Ground-state conditions on ⟨ZZ⟩ for the transverse-field Ising ferromagnet on a six-coordinated trigonal net, J = (−1, −1, −1), h = 5

Spins 1/2 with Pauli matrices X, Y, Z sit on an infinite six-coordinated trigonal net. Its 3D cell has three sites (A1 to A3), and A3(0,0,1) is A3 shifted by (0,0,1) cells. Each cell's nine bonds form three symmetry classes:
class 1, J₁ = −1: A1–A2, A1–A3, A2–A3(0,0,1) (making chains)
class 2, J₂ = −1: A1–A1(1,1,0), A2–A2(0,1,0), A3–A3(1,0,0) (making chains)
class 3, J₃ = −1: A1–A2(1,0,−1), A1–A3(0,−1,1), A2–A3(−1,−1,0) (making chains)
H = Σ J ZᵢZⱼ − h Σ Xᵢ counts each bond once, with h = 5. Bound z₃, the mean of ⟨ZZ⟩ over the class-3 bonds, from both sides, for every periodic state that has the least energy per site, e.

Bounds and ranges are rounded outwards (lower ends down, upper ends up). Widths and percentages come from the printed numbers.

Let z₁, z₂, z₃ be the means of ⟨ZZ⟩ over each class and x that of ⟨X⟩ over the sites. Then e = −z₁ − z₂ − z₃ − 5x. A ground state is stationary, ⟨[H, O]⟩ = 0 for any local O. It is also stable, ⟨P†[H, P]⟩ ≥ 0, as no local operator P can lower its energy (Bratteli–Kishimoto–Robinson). Both conditions are linear in the state, so they survive averaging over symmetries.

Call A1 site 0 and its neighbours A2, A3, A1(1,1,0), A1(−1,−1,0), A2(1,0,−1), A3(0,−1,1) sites 1 to 6. Then
  [H, Z₀]/2i = 5Y₀
  [H, Y₀]/2i = −5Z₀ + X₀Z₁ + X₀Z₂ + X₀Z₃ + X₀Z₄ + X₀Z₅ + X₀Z₆
For P = aZ₀ + ibY₀, stability reads a²(5x) + 2ab(5) + b²(5x + 2z₁ + 2z₂ + 2z₃) ≥ 0 for all real a and b. So x > 0 and, since |⟨ZZ⟩| ≤ 1, the determinant gives 5x² + 6x ≥ 5. That alone proves x ≥ 0.566.
Stationarity of Y₀Z₁, with equivalent strings merged, is
  x + 5⟨Y₀Y₁⟩ − 5z₁ + ⟨X₀Z₁Z₂⟩ + ⟨X₀Z₁Z₃⟩ + ⟨X₀Z₁Z₄⟩ + ⟨X₀Z₁Z₅⟩ + ⟨X₀Z₁Z₆⟩ = 0.

Any state bounds e from above. These repeat a unit along the given cell vectors, perhaps with commuting or disjoint gates on top, so that interval arithmetic can evaluate them on the infinite lattice.
optimized unit | repeated by | e ≤
three unentangled spins | (1,0,0) (0,1,0) (0,0,1) | −5.0833
three spins with 9 commuting gates exp(−iθSᶻSᶻ), one a bond, in local axes | (1,0,0) (0,1,0) (0,0,1) | −5.1587
one 12-site cluster | (1,2,0) (1,0,1) (1,0,−1) | −5.1165
one 12-site cluster joined by three 4-site gates | (1,2,0) (1,0,1) (1,0,−1) | −5.1400

The matrix ⟨P†Q⟩ over any list of operators is positive semidefinite in every state. A ground state averaged over symmetries keeps its energy, so entries can be equated under translations and 6 point operations, and many vanish or coincide by spin symmetries and time reversal. Optimizing over the remaining entries, or moments, is a semidefinite program, whose dual certificate is verified in interval arithmetic. The list is centred on A1, with 1 included, and reach is the sum of an operator's sites' distances from the centre, in bonds. This positivity uses X, Y, Z to reach 2 (99); H's own bond strings to reach 1 (6); other Pauli strings on bonds to reach 1 (48). Stability uses X, Y, Z to reach 1 (21); bond strings to reach 1 (54). The equations come from those short products O of two listed operators whose commutator needs no new moment. Each row minimizes and maximizes z₃, and also e where no trial energy is assumed.
row | constraints | moments | equations | z₃ | width, of the possible 2 | e | seconds for z₃
1 | positivity, and e at most the unentangled state's | 744 | 0 | −0.018 to 0.549 | 28% | ≥ −5.1990 | 0.9
2 | positivity, and e at most the best trial state's | 744 | 0 | 0.070 to 0.432 | 18% | ≥ −5.1990 | 0.9
3 | positivity and stationarity, with no trial state | 744 | 16 | −0.761 to 0.765 | 76% | −5.1990 to 5.1647 | 0.7
4 | row 3, and stability for P on one site | 744 | 16 | 0.053 to 0.379 | 16% | −5.1990 to −5.0045 | 0.7
5 | row 3, and stability for sums of one-site operators | 744 | 16 | 0.086 to 0.344 | 13% | −5.1990 to −5.1183 | 0.7
6 | row 5, with bond strings in those sums | 1138 | 61 | 0.091 to 0.288 | 9.9% | −5.1984 to −5.1426 | 2
7 | row 6 without stationarity | 1138 | 0 | 0.087 to 0.318 | 12% | −5.1990 to −5.1401 | 2
8 | row 6, and e at most the best trial state's | 1138 | 61 | 0.101 to 0.288 | 9.4% | ≥ −5.1984 | 2
9 | row 8 with longer lists | 3575 | 103 | 0.108 to 0.272 | 8.2% | ≥ −5.1785 | 61

Row 9 takes X, Y, Z to reach 3 (351); H's own bond strings to reach 3 (36) for positivity. The trial energy alone (row 2) leaves a window of 0.362, stability and stationarity alone (row 6) leave 0.197, and together (row 8) they leave 0.187. With no wavefunction at all, the conditions prove e ≤ −5.1426, which beats the unentangled state but not the best one.

The rows' certificates aren't printed. Row 9 gives the best lower bound on e, and a trial state the best upper one. So −5.1785 ≤ e ≤ −5.1587, which is 0.0754 to 0.0952 below the unentangled state's −5.0833. Quantum Monte Carlo on 1152 sites at temperature 1/10 gives an uncertified −5.1673 ± 0.0017.
The result is 0.108 ≤ z₃ ≤ 0.272, from row 9. The unentangled state has 0.306, which is ruled out, and the best trial state has 0.225. Row 8 also bounds other symmetry-averaged means:
mean | proved range
z₁ | 0.105 to 0.289
z₂ | 0.102 to 0.288
x | 0.862 to 0.967
ZZ on A1–A2(0,0,−1) (2 steps apart) | −0.007 to 0.254
ZZ on A1–A2(0,−1,0) (2 steps apart) | 0.020 to 0.252
ZZ on A1–A2(1,0,0) (3 steps apart) | −0.058 to 0.293

At other fields, row 6 needs no trial state to give:
h | z₃ | e | width of e's range, relative to its lower end
2 | −0.013 to 0.888 | −3.3385 to −2.2562 | 32%
3 | 0.094 to 0.743 | −3.7712 to −3.2099 | 15%
4 | 0.103 to 0.537 | −4.3904 to −4.1711 | 5.0%
6 | 0.079 to 0.128 | −6.1389 to −6.1221 | 0.27%
7 | 0.069 to 0.087 | −7.1136 to −7.1058 | 0.11%
9 | 0.055 to 0.060 | −9.0856 to −9.0829 | 0.030%